Contact forces on a line: energy bounds for ABCD with masses 1 : 1 : 1 : 2

Particles on a continuous line, at zero total momentum, have H = Σpᵢ²/2mᵢ − Σgᵢⱼ δ(xᵢ − xⱼ), with ħ = 1, masses m_A = 1, m_B = 1, m_C = 1 and m_D = 2, and couplings g_AB = 1, g_AC = 2, g_AD = 4, g_BC = 1, g_BD = 2 and g_CD = 2. Bound the bottom E of the spectrum of ABCD, and test its stability.

Bounds given as decimals are rounded outwards (lower ones down, upper ones up), and decimal values of ε down. Percentages come from the printed numbers.

Pairs. If the kinetic energy is shared out as Σaᵢⱼpᵢⱼ², with pᵢⱼ conjugate to xᵢ − xⱼ, each attractive pair contributes at least −g²/4a. With μ the reduced mass, the naive a = 1/(6μ) drops the pairs' overall motion, and Hall and Post's a = (mᵢ + mⱼ)/(2μΣm) does not. Their optimized version also mixes spectators' momenta into each pᵢⱼ (particles are numbered alphabetically). Percentages are gaps to the best upper bound, relative to its size.
The attractive pairs AB, AC, AD, BC, BD and CD get a = (1/3, 1/3, 1/4, 1/3, 1/4, 1/4) and E ≥ −3/4 − 3 − 16 − 3/4 − 4 − 4 = −57/2 (112%), or a = (2/5, 2/5, 9/20, 2/5, 9/20, 9/20) and E ≥ −5/8 − 5/2 − 80/9 − 5/8 − 20/9 − 20/9 = −205/12 (27%). With p₁₂ = (p₁ − p₂)/2 + (9/52)p₃ + (21/104)p₄, p₁₃ = (p₁ − p₃)/2 + (2/21)p₂ + (13/84)p₄, p₁₄ = (p₁ − p₄)/2 − (4/23)p₂ − (3/23)p₃, p₂₃ = (p₂ − p₃)/2 − (1/12)p₁ − (1/15)p₄, p₂₄ = (p₂ − p₄)/2 − (29/88)p₁ − (3/11)p₃ and p₃₄ = (p₃ − p₄)/2 − (19/72)p₁ − (2/9)p₂, the shares can be a = (0.24068, 0.43845, 0.64079, 0.25655, 0.44824, 0.40298), rounded down, and E ≥ −15.25 (14%).

Orderings. Cut space into the orderings of the particles, and split each contact's g into shares y and y′ for the two orderings that meet there. In one ordering, give the particles numbers u that step up by y from left to right. Completing the squares |∂ᵢΨ + 2mᵢuᵢΨ|², with Σmu shifted to 0, absorbs those shares and leaves the energy ε = −2[Σmu² − (Σmu)²/Σm], so E ≥ min ε. One choice is y = g/2. Another is Barta's, 2mᵢuᵢ = −∂ᵢ ln ψ for ψ = exp(−Σκᵢⱼ|xᵢ − xⱼ|) with κ = μg, and then ε is ψ's local energy. Mirror images are counted together.
Here κ = 1/2 (AB), 1 (AC), 8/3 (AD), 1/2 (BC), 4/3 (BD) and 4/3 (CD).
ordering | ε for y = g/2 | 2mu from ψ | its ε
ABCD | −32/5 | −25/6, −4/3, 1/6, 16/3 | −601/36
ABDC | −38/5 | −25/6, −4/3, 8/3, 17/6 | −553/36
ACBD | −9 | −25/6, −5/6, −1/3, 16/3 | −583/36
ACDB | −52/5 | −25/6, −5/6, 8/3, 7/3 | −487/36
ADBC | −72/5 | −25/6, 0, 4/3, 17/6 | −163/12
ADCB | −72/5 | −25/6, 0, 11/6, 7/3 | −157/12
BACD | −52/5 | −7/3, −19/6, 1/6, 16/3 | −535/36
BADC | −88/5 | −7/3, −19/6, 8/3, 17/6 | −487/36
BCAD | −108/5 | −7/3, −11/6, −7/6, 16/3 | −439/36
BDAC | −108/5 | −7/3, −8/3, 13/6, 17/6 | −391/36
CABD | −9 | −17/6, −13/6, −1/3, 16/3 | −487/36
CBAD | −16 | −17/6, −4/3, −7/6, 16/3 | −457/36
Halving is limited by BCAD, where u = (0, 1/2, 3/2, 7/2) and E ≥ −2[27 − 9²/5] = −108/5 (61%). Barta's choice is limited by ABCD, and gives E ≥ −601/36 (24%).

Best shares. Maximizing min ε, with y + y′ ≥ g at each contact, is a convex problem, whose solution is rounded here. The last column compares its multipliers with the orderings' probabilities in the best one-term trial state, each rounded so that they add up to 1.
ordering | y | ε | probability
ABCD | 1.212, 0.68, 1.161 | −13.46 | 0.046 / 0.041
ABDC | 1.235, 1.242, 0.839 | −13.45 | 0.079 / 0.075
ACBD | 1.458, 0.32, 1.327 | −13.45 | 0.049 / 0.044
ACDB | 1.57, 1.071, 0.673 | −13.46 | 0.094 / 0.092
ADBC | 2.02, 0.758, 0.682 | −13.45 | 0.096 / 0.095
ADCB | 2.075, 0.929, 0.318 | −13.45 | 0.110 / 0.110
BACD | −0.212, 1.536, 1.156 | −13.45 | 0.070 / 0.068
BADC | −0.235, 2.113, 0.844 | −13.45 | 0.121 / 0.124
BCAD | 0.256, 0.464, 1.925 | −13.45 | 0.083 / 0.085
BDAC | 0.612, 1.887, 0.43 | −13.45 | 0.119 / 0.131
CABD | 0.542, 0.904, 1.388 | −13.45 | 0.061 / 0.062
CBAD | 0.744, 0.096, 1.98 | −13.46 | 0.072 / 0.073
So E ≥ −13.46, and with six decimals in y, E ≥ −13.449 (0.19%, 0.09 s).

Upper bounds. The state exp(−Σ c × gap between neighbours) is continuous if each rate c depends only on the two groups that the gap separates, and an ordering then has weight Π1/c, as does its mirror image.
Barta's ψ has c = 25/6 (A|BCD), 7/3 (B|ACD), 17/6 (C|ABD), 16/3 (D|ABC), 11/2 (AB|CD), 5 (AC|BD) and 25/6 (AD|BC), and the weighted mean of its ε gives E ≤ −13.38. Rates (4.1, 2.5, 2.9, 5.3, 5.4, 5.1, 4.3) give −13.409, and a sum of six such terms gives −13.423 (6.1 s).

Result. The same method bounds the fragments, whose energies are the break-up thresholds. For the whole cluster, −13.449 ≤ E ≤ −13.423. The thresholds obey E(ACD) ≥ −9.482, E(ABD) ≥ −7.933, E(BC) + E(AD) ≥ −5.584 and E(BCD) ≥ −3.622, and the rest are no lower than the last, so ABCD is stable by at least 3.9.